How low can the lattice energy of rigid-ion Be₄N₂O be, over all crystal structures?

Ions are modelled as classical hard spheres with central point charges: Be²⁺ of radius 0.35 Å, N³⁻ of radius 1.45 Å and O²⁻ of radius 1.4 Å. Two ions that don't overlap have the energy Z_i Z_j/r, with r in Å, so the unit is e²/(4πε₀ Å), about 14.4 eV. The radii only define a model, which needn't reproduce a real compound. Bound E₀, the infimum of the Ewald energy per formula unit over all periodic arrangements with the composition Be₄N₂O, at any density and with any cell.

Bounds are rounded outwards (lower ones down, upper ones up), and the separate crystals' energies up. Gaps come from the printed bounds, as does the final percentage saved, which is rounded up.

Onsager spreads each charge over its ion's surface. By Newton's theorem no pair energy changes, and the total with the self-energies Z²/(2R) is a nonnegative field energy. So E₀ ≥ −(16/0.35 + 18/1.45 + 4/1.4)/2 ≈ −(45.7143 + 12.4138 + 2.8571)/2 ≥ −30.5. Shells of like sign may overlap, since that only lowers their repulsion. So the cations' shells can grow by δ if the anions' shrink by δ. The best δ solves 16/(0.35 + δ)² = 18/(1.45 − δ)² + 4/(1.4 − δ)², and δ = 0.47 gives E₀ ≥ −(16/0.82 + 18/0.98 + 4/0.93)/2 ≈ −(19.5122 + 18.3673 + 4.3011)/2 ≥ −21.10.

The contact distances are Be–Be 0.7, Be–N 1.8, Be–O 1.75, N–N 2.9, N–O 2.85, O–O 2.8, and the radius ratios are 0.24 and 0.25. Each structure type (or its antitype) below has its free parameters tuned within a range and is shrunk until ions touch. Only the nearest shells are listed.
type | N around Be | O around Be | touching, to 0.5% | volume (Å³) | E, at most
spinel | 3 at 1.83, 1 at 3.11 | 1 at 2.22, 3 at 3.50 | N–N | 69.0 | −16.581
K₂NiF₄ (c/a = 2.86) | 0.5 at 1.80, 2 at 2.27 | 1.5 at 1.75, 4 at 3.91 | Be–N, Be–O, N–N | 61.3 | −15.717
The first is Fd-3m (origin choice 1) with a = 8.202, O at (0, 0, 0), N at (5/8, 5/8, 5/8), Be at (0.406, 0.406, 0.406). Separate crystals, Be₃N₂ (La₂O₃ type, −13.4739) + BeO (wurtzite type, −3.7539), give −17.227, which is lower.
The spinel type lies 4.519 above the better smearing bound. No shells overlap in it, so all of that is field energy.

More generally, replace each pair energy by a smooth h_ij(r) that is no larger beyond contact. If the matrix of Fourier transforms ĥ_ij(k) is positive semidefinite, the sum of h over all pairs and self-pairs is a sum of squares over k, so E₀ ≥ −[4h_BeBe(0) + 2h_NN(0) + h_OO(0)]/2. A semidefinite program takes h_ij as a Gaussian-smoothed pair energy plus a polynomial in r² times a Gaussian, and interval arithmetic verifies it. Its dual is the relaxed optimum, a set of neighbour shells (uncertified, and counted only above 0.02 neighbours) that no crystal need have. Gaps are relative to the best lattice energy found.
method | N touching Be | O touching Be | h_BeBe(0), h_NN(0), h_OO(0) | lower bound | gap | seconds (per Gaussian width)
ionic radii | – | – | 11.429, 6.207, 2.857 | −30.5 | 77% | –
shifted radii | – | – | 4.878, 9.184, 4.301 | −21.10 | 22% | –
degree 3 | 3.52 | 1.22 | 3.711, 8.989, 4.234 | −18.53 | 7.6% | 1.0
degree 7 | 3.23 | 1.1 | 3.587, 8.806, 4.120 | −18.040 | 4.7% | 2.2
degree 15 | 3.2 | 1.09 | 3.5506, 8.8300, 4.1312 | −17.997 | 4.5% | 4.4
degree 23 | 3.2 | 1.09 | 3.550, 8.830, 4.131 | −17.996 | 4.5% | 6.7
So −17.996 ≤ E₀ ≤ −17.227.

nearest shells | relaxed optimum | spinel type
Be around Be | 10.4 at 2.51, 5.9 at 3.23 | 3 at 2.18, 6 at 2.94
N around Be | 3.2 at 1.80, 7.48 at 3.30 | 3 at 1.83, 1 at 3.11
O around Be | 1.09 at 1.75, 2.62 at 3.24 | 1 at 2.22, 3 at 3.50
N around N | 10.1 at 2.90, 9.45 at 4.56 | 6 at 2.90, 12 at 5.02
O around N | 4.65 at 2.85, 2.83 at 4.50 | 6 at 3.40, 8 at 5.33
O around O | 3.08 at 4.44, 9.15 at 4.96 | 4 at 3.55, 12 at 5.80
Without the hard cores between like charges, the bound falls to −18.83, and the optimum has N–N pairs at 2.51 and N–O pairs at 2.44.

So forming Be₄N₂O from the separate crystals above can save at most 4.5% of their lattice energy.